Borromean windows of AABC and its parts, in soft-core wells

Particles move in the three-dimensional continuum at zero total momentum, with H = Σkᵢpᵢ² + gΣxᵢⱼ v(rᵢⱼ), p = −i∇ and v(r) = 4 exp(−(r/0.3)²) − exp(−r²). Here k = ħ²/2m is 1/2 for A, 1/10 for B and 1 for C, and x is 0.83 for AA, 1 for AB, 2.1 for AC and 0 for BC. Like particles are bosons. For AAB, AAC, ABC and AABC, numbered as written, bound the critical g above which H has negative spectrum. Which can be bound while none of their parts is?

Bounds are rounded outwards (lower ones down, upper ones up), which can only narrow a proved window. The table's ratios come from the printed bounds, and are also rounded outwards.

Counting nodes at zero energy shows that p² + gv first binds at g₀ ∈ [3.2572, 3.2573]. So a pair binds at g₀(kᵢ + kⱼ)/x, which is in [3.924, 3.925] for AA, [1.954, 1.955] for AB and [2.326, 2.327] for AC.
If the kinetic energy T is at least Σaᵢⱼpᵢⱼ², with each pᵢⱼ conjugate to rᵢⱼ, then H ≥ 0 for g ≤ g₀ min(a/x). The naive shares (kᵢ + kⱼ)/(number of bodies − 1) drop each pair's overall motion, and Hall and Post's (kᵢ + kⱼ)(mᵢ + mⱼ)/Σm do not. Better still, take a simplex with squared edges Dᵢⱼ, put (Dⱼₗ − Dᵢₗ)/2Dᵢⱼ of each spectator's pₗ into pᵢⱼ, match T whenever pᵢ = −pⱼ and the rest vanish, and tune D until a is nearly proportional to x. Shares and their equations are exact rationals, used unrounded, and decimals of a/x are rounded down. In the other direction, a trial state has negative energy above g = ⟨T⟩/⟨−Σxv⟩.

AAB. For AA and AB, the naive a/x = (0.6024, 3/10) gives 0.977, and Hall and Post's (0.3442, 18/35) gives 1.121. Edges D₁₂ = 19 and D₁₃ = 12 give p₁₂ = (p₁ − p₂)/2 and p₁₃ = (p₁ − p₃)/2 − (7/24)p₂. Matching needs
a₁₂ + 1.2535 a₁₃ ≈ 1
(1/4) a₁₂ + 1.0434 a₁₃ ≈ 0.6
so T ≈ 0.3990 p₁₂² + 0.4794 (p₁₃² + p₂₃²). Now a/x ≥ (0.4807, 0.4794), and nothing binds up to 1.561.

AAC. For AA and AC, the naive a/x = (0.6024, 5/14) gives 1.163, and Hall and Post's (0.9638, 3/7) gives 1.395. Edges D₁₂ = 15 and D₁₃ = 15 give p₁₂ = (p₁ − p₂)/2 and p₁₃ = (p₁ − p₃)/2. Matching needs
a₁₂ + (1/2) a₁₃ = 1
(1/4) a₁₂ + (5/4) a₁₃ = 3/2
so T = (4/9) p₁₂² + (10/9) (p₁₃² + p₂₃²). Now a/x ≥ (0.5354, 0.5291), and nothing binds up to 1.723.

ABC. For AB and AC, the naive a/x = (3/10, 5/14) gives 0.977, and Hall and Post's (0.5538, 0.1648) gives only 0.536. Edges D₁₂ = 43, D₁₃ = 325 and D₂₃ = 311 give p₁₂ = (p₁ − p₂)/2 − (7/43)p₃, p₁₃ = (p₁ − p₃)/2 + (134/325)p₂ and p₂₃ = (p₂ − p₃)/2 + (141/311)p₁. Matching needs
a₁₂ + 0.0077 a₁₃ + 0.0022 a₂₃ ≈ 0.6
0.4393 a₁₂ + a₁₃ + 0.9089 a₂₃ ≈ 1.5
0.1137 a₁₂ + 0.8323 a₁₃ + a₂₃ ≈ 1.1
so T ≈ 0.5905 p₁₂² + 1.240 p₁₃² + 0.001186 p₂₃². Now a/x ≥ (0.5904, 0.5902), and nothing binds up to 1.922.

AABC. For AA, AB and AC, the naive a/x = (0.4016, 1/5, 5/21) gives 0.651, and Hall and Post's (0.3212, 12/25, 1/7) gives only 0.465. Edges D₁₂ = 103, D₁₃ = 70, D₁₄ = 153 and D₃₄ = 142 give p₁₂ = (p₁ − p₂)/2, p₁₃ = (p₁ − p₃)/2 − (33/140)p₂ − (11/140)p₄, p₁₄ = (p₁ − p₄)/2 + (25/153)p₂ + (4/17)p₃ and p₃₄ = (p₃ − p₄)/2 + (83/284)(p₁ + p₂). Matching needs
a₁₂ + 1.0826 a₁₃ + 0.2266 a₁₄ ≈ 1
(1/4) a₁₂ + 1.0698 a₁₃ + 0.0752 a₁₄ + 0.0432 a₃₄ ≈ 0.6
(1/4) a₁₂ + 0.3594 a₁₃ + 1.4401 a₁₄ + 0.6277 a₃₄ ≈ 1.5
0.3552 a₁₃ + 1.0813 a₁₄ + a₃₄ ≈ 1.1
so T ≈ 0.3504 p₁₂² + 0.4172 (p₁₃² + p₂₃²) + 0.8734 (p₁₄² + p₂₄²) + 0.007359 p₃₄². Now a/x ≥ (0.4221, 0.4172, 0.4159), and nothing binds up to 1.354.

Sums of correlated Gaussians (their number and time in brackets) give upper bounds. A cluster also has negative spectrum once any part of it does, which gives the better upper bound 1.955 for ABC (from AB). The last column is the critical g relative to the g at which one of the cluster's pairs first binds, so it is at most 1.
cluster | critical g ≥ | ≤, small basis | ≤, large basis | ratio
AAB | 1.561 | 1.842 (8, 0.2 s) | 1.824 (32, 1.1 s) | [0.798, 0.934]
AAC | 1.723 | 2.057 (8, 0.1 s) | 2.041 (32, 0.9 s) | [0.740, 0.878]
ABC | 1.922 | 2.007 (8, 0.1 s) | 1.964 (32, 0.6 s) | [0.983, 1.000]
AABC | 1.354 | 1.710 (10, 0.2 s) | 1.690 (48, 3.9 s) | [0.692, 0.865]
AAB is bound with no bound part for 1.824 < g ≤ 1.954. AAC is bound with no bound part for 2.041 < g ≤ 2.326. For ABC no window below the pair's 1.954 is proved. AABC has negative spectrum before any pair does, but AAB is only excluded up to 1.561, so which of them binds first is undecided.